Contact forces on a line: energy bounds for AAABBB with masses 6 : 1

Particles on a continuous line, at zero total momentum, have H = Σpᵢ²/2mᵢ − Σgᵢⱼ δ(xᵢ − xⱼ), with ħ = 1, masses m_A = 6 and m_B = 1, and couplings g_AA = 3, g_AB = 2 and g_BB = 1. Like particles are bosons. Bound the bottom E of the spectrum of AAABBB, and test its stability.

Bounds given as decimals are rounded outwards (lower ones down, upper ones up), and decimal values of ε down. Percentages come from the printed numbers.

Pairs. If the kinetic energy is shared out as Σaᵢⱼpᵢⱼ², with pᵢⱼ conjugate to xᵢ − xⱼ, each attractive pair contributes at least −g²/4a. With μ the reduced mass, the naive a = 1/(10μ) drops the pairs' overall motion, and Hall and Post's a = (mᵢ + mⱼ)/(2μΣm) does not. Their optimized version also mixes spectators' momenta into each pᵢⱼ (particles are numbered alphabetically). Percentages are gaps to the best upper bound, relative to its size.
The attractive pairs AA, AB and BB get a = (1/30, 7/60, 1/5) and E ≥ 3 × (−135/2) + 9 × (−60/7) + 3 × (−5/4) = −7935/28 (174%), or a = (2/21, 7/36, 2/21) and E ≥ 3 × (−189/8) + 9 × (−36/7) + 3 × (−21/8) = −3501/28 (21%). With p₁₂ = (p₁ − p₂)/2, p₁₄ = (p₁ − p₄)/2 + (5/12)(p₂ + p₃) + (7/18)(p₅ + p₆) and p₄₅ = (p₄ − p₅)/2, the shares can be a = (0.1062, 0.1745, 0.1151), rounded down, and E ≥ −121.7 (18%).

Orderings. Cut space into the orderings of the particles, and split each contact's g into shares y and y′ for the two orderings that meet there. In one ordering, give the particles numbers u that step up by y from left to right. Completing the squares |∂ᵢΨ + 2mᵢuᵢΨ|², with Σmu shifted to 0, absorbs those shares and leaves the energy ε = −2[Σmu² − (Σmu)²/Σm], so E ≥ min ε. One choice is y = g/2. Another is Barta's, 2mᵢuᵢ = −∂ᵢ ln ψ for ψ = exp(−Σκᵢⱼ|xᵢ − xⱼ|) with κ = μg, and then ε is ψ's local energy. Mirror images are counted together.
Here κ = 9 (AA), 12/7 (AB) and 1/2 (BB).
ordering | ε for y = g/2 | 2mu from ψ | its ε
AAABBB | −709/7 | −162/7, −36/7, 90/7, 29/7, 36/7, 43/7 | −709/7
AABABB | −109 | −162/7, −36/7, 5/7, 114/7, 36/7, 43/7 | −709/7
AABBAB | −835/7 | −162/7, −36/7, 5/7, 12/7, 138/7, 43/7 | −4891/49
AABBBA | −925/7 | −162/7, −36/7, 5/7, 12/7, 19/7, 162/7 | −4747/49
ABAABB | −751/7 | −162/7, −19/7, −12/7, 114/7, 36/7, 43/7 | −5035/49
ABABAB | −820/7 | −162/7, −19/7, −12/7, 12/7, 138/7, 43/7 | −709/7
ABABBA | −907/7 | −162/7, −19/7, −12/7, 12/7, 19/7, 162/7 | −4819/49
ABBAAB | −823/7 | −162/7, −19/7, −12/7, 12/7, 138/7, 43/7 | −709/7
BAAABB | −673/7 | −43/7, −138/7, −12/7, 114/7, 36/7, 43/7 | −5179/49
BAABAB | −739/7 | −43/7, −138/7, −12/7, 12/7, 138/7, 43/7 | −5107/49
Halving is limited by AABBBA, where u = (0, 3/2, 5/2, 3, 7/2, 9/2) and E ≥ −2[325/2 − 45²/21] = −925/7 (28%). Barta's choice is limited by BAAABB, and gives E ≥ −5179/49 (2.3%).

Best shares. Maximizing min ε, with y + y′ ≥ g at each contact, is a convex problem, whose solution is rounded here. The last column compares its multipliers with the orderings' probabilities in the best one-term trial state shown below, each rounded so that they add up to 1.
ordering | y | ε | probability
AAABBB | 1.5, 1.5, 1.067, 0.5, 0.5 | −103.4 | 0.150 / 0.156
AABABB | 1.5, 0.888, 0.933, 1.214, 0.5 | −103.4 | 0.085 / 0.088
AABBAB | 1.5, 0.863, 0.5, 0.786, 1.355 | −103.4 | 0.037 / 0.038
AABBBA | 1.5, 0.838, 0.5, 0.5, 0.645 | −103.4 | 0.009 / 0.010
ABAABB | 0.702, 1.112, 1.5, 1.207, 0.5 | −103.4 | 0.094 / 0.096
ABABAB | 0.68, 1.137, 1.03, 0.793, 1.349 | −103.5 | 0.040 / 0.042
ABABBA | 0.657, 1.162, 1, 0.5, 0.651 | −103.4 | 0.010 / 0.011
ABBAAB | 0.674, 0.5, 0.97, 1.5, 1.343 | −103.4 | 0.040 / 0.042
BAAABB | 1.298, 1.5, 1.5, 1.181, 0.5 | −103.4 | 0.374 / 0.360
BAABAB | 1.32, 1.5, 1, 0.819, 1.326 | −103.4 | 0.161 / 0.157
So E ≥ −103.5, and with six decimals in y, E ≥ −103.382 (0.020%, 0.1 s).

Upper bounds. The state exp(−Σ c × gap between neighbours) is continuous if each rate c depends only on the two groups that the gap separates, and an ordering then has weight Π1/c, as does its mirror image.
Barta's ψ has c = 162/7 (A|AABBB), 43/7 (B|AAABB), 198/7 (AA|ABBB), 181/7 (AB|AABB), 79/7 (BB|AAAB), 108/7 (AAA|BBB) and 193/7 (AAB|ABB), and the weighted mean of its ε gives E ≤ −103.3. A sum of six such terms gives −103.361 (0.3 s).

Result. The same method bounds the fragments, whose energies are the break-up thresholds. For the whole cluster, −103.382 ≤ E ≤ −103.361. The thresholds obey E(AAABB) ≥ −84.037, E(AAAB) + E(BB) ≥ −67.908, E(BBB) + E(AAA) ≥ −55.000 and E(AABBB) ≥ −38.230, and the rest are no lower than the last, so AAABBB is stable by at least 19.